The one-dimensional soft-Coulomb model of H₄

Four electrons on a continuous line repel by w(r) = 1/√(r² + 0.5625), in atomic units. Fixed nuclei of charges 1, 1, 1 and 1 at x = −6, −2, 2 and 6 attract each with v(x) = −1/√((x + 6)² + 0.5625) − 1/√((x + 2)² + 0.5625) − 1/√((x − 2)² + 0.5625) − 1/√((x − 6)² + 0.5625). E is the lowest singlet, and E′ the lowest triplet. Nuclear repulsion is not included.

Bounds, including those on v, orbital energies and Onsager's cost, are rounded outwards (lower ones down, upper ones up). Gaps come from the printed numbers.

Cutting the line at ±14 with Neumann conditions can only lower E, and v ≥ −0.321 outside. With one, two, three or four electrons out there, their repulsion dropped and the rest bounded as below, the energy is at least −3.739 − 0.321 = −4.060, −2.786 − 2 × 0.321 = −3.428, −1.540 − 3 × 0.321 = −2.503 or −4 × 0.321 = −1.284. So a lower bound for |x| < 14 holds on the whole line, up to −4.060.

At the nuclei, v(2) = −1/√64.5625 − 1/√16.5625 − 4/3 − 1/√16.5625 = −1.949 and v(6) = −1/√144.5625 − 1/√64.5625 − 1/√16.5625 − 4/3 = −1.787. Inside the cuts, orbitals 1 to 4 have energies of at least −1.540, −1.463, −1.323, −1.302. Dropping w gives E ≥ −2 × 1.540 − 2 × 1.463 = −6.006.

Onsager: w is positive definite, so the four electrons with countercharges 0.7, 0.8, 0.8 and 0.7 at −6, −2, 2 and 6 have energy ≥ 0, self-terms included. In place of their repulsion, v becomes −0.3/√((x + 6)² + 0.5625) − 0.2/√((x + 2)² + 0.5625) − 0.2/√((x − 2)² + 0.5625) − 0.3/√((x − 6)² + 0.5625), at a cost of ½(4 + 0.7² + 0.8² + 0.8² + 0.7²)w(0) + 1.76w(4) + 1.12w(8) + 0.49w(12) ≤ 4.786. The new levels inside the cuts give E ≥ −2 × 0.342 − 2 × 0.316 − 4.786 = −6.102, worse than dropping w.

A preliminary trial state gives E ≤ −4.45. Bazley's inequality w ≥ P[P(w + c)⁻¹P]⁻¹P − c holds for any projection P and shift c > 0. If P keeps the orbital products with energy under the cutoff −4.45 + 6c, all others stay at or above −4.45, and a finite matrix gives the bound. Projected singly, the pairs in the orbitals (1,1,2,2), even or odd under exchange, would trade means for harmonic means:
pair | number | ⟨w⟩ | 1/⟨1/(w + 0.05)⟩ − 0.05
(1,1) even | 1 | 0.562 | 0.382
(1,2) odd | 3 | 0.509 − 0.255 ≈ 0.254 | 0.223
(1,2) even | 1 | 0.509 + 0.255 ≈ 0.764 | 0.571
(2,2) even | 1 | 0.494 | 0.298
First order is about −6.006 + 0.562 + 3 × 0.254 + 0.764 + 0.494 ≈ −3.424. The cutoff −4.15 keeps 308 singlets and gives −4.472. The best trial state's main configurations in the first eight orbitals have these uncertified weights.
orbitals | energy | in that matrix's lowest state | in the best trial state
(1,2,3,4) | −1.540 − 1.463 − 1.323 − 1.302 = −5.628 | 0.2101 | 0.2077
(1,2,2,3) | −1.540 − 2 × 1.463 − 1.323 = −5.789 | 0.1481 | 0.1457
(1,1,2,4) | −2 × 1.540 − 1.463 − 1.302 = −5.845 | 0.1396 | 0.1373
(1,1,3,3) | −2 × 1.540 − 2 × 1.323 = −5.726 | 0.1361 | 0.1369
(2,2,4,4) | −2 × 1.463 − 2 × 1.302 = −5.530 | 0.0735 | 0.0755
(1,1,4,4) | −2 × 1.540 − 2 × 1.302 = −5.684 | 0.0619 | 0.0623
(1,1,2,2) | −2 × 1.540 − 2 × 1.463 = −6.006 | 0.0457 | 0.0445
all others | – | 0.1850 | 0.1901

Rayleigh–Ritz with walls at ±14 gives upper bounds, and gaps are relative to w's effect, 1.54.
c | cutoff | Neumann states | lower | upper | gap | time
0.05 | −4.15 | 308 | −4.4720 | −4.4694 | 0.17% | 0.11 s
0.2 | −3.25 | 1138 | −4.47067 | −4.47003 | 0.042% | 0.76 s
So −4.47067 ≤ E ≤ −4.47003. The trial state has ⟨Σw⟩ ≈ 1.18 and largest natural occupations 1.380, 1.238, 0.763, 0.610, with 1.00, 1.00, 1.00 and 1.00 electrons nearest to x = −6, −2, 2 and 6.

The same method encloses the other state.
state | bound without w (inside the cuts) | main orbitals and weight | lower | upper | minus E
lowest triplet | −5.866 | (1,1,3,4), 39% | −4.46417 | −4.46338 | [0.00586, 0.00729]

Moving the four nuclei gives:
spacings | nuclear repulsion | that plus E | E′ − E (≥ 0 by Lieb–Mattis)
3, 3, 3 | 3w(3) + 2w(6) + w(9) = 1.4116 | [−3.4607, −3.4565] | [0.0299, 0.0409]
3.5, 3.5, 3.5 | 3w(3.5) + 2w(7) + w(10.5) = 1.2172 | [−3.4200, −3.4171] | [0.0127, 0.0191]
4, 4, 4 | 3w(4) + 2w(8) + w(12) = 1.069234 | [−3.40144, −3.40079] | [0.00586, 0.00729]
4.5, 4.5, 4.5 | 3w(4.5) + 2w(9) + w(13.5) = 0.9530 | [−3.39597, −3.39521] | [0.00169, 0.00342]
5.5, 5.5, 5.5 | 3w(5.5) + 2w(11) + w(16.5) = 0.7824 | [−3.39478, −3.39445] | [0, 0.00070]
The total rises at each step outwards.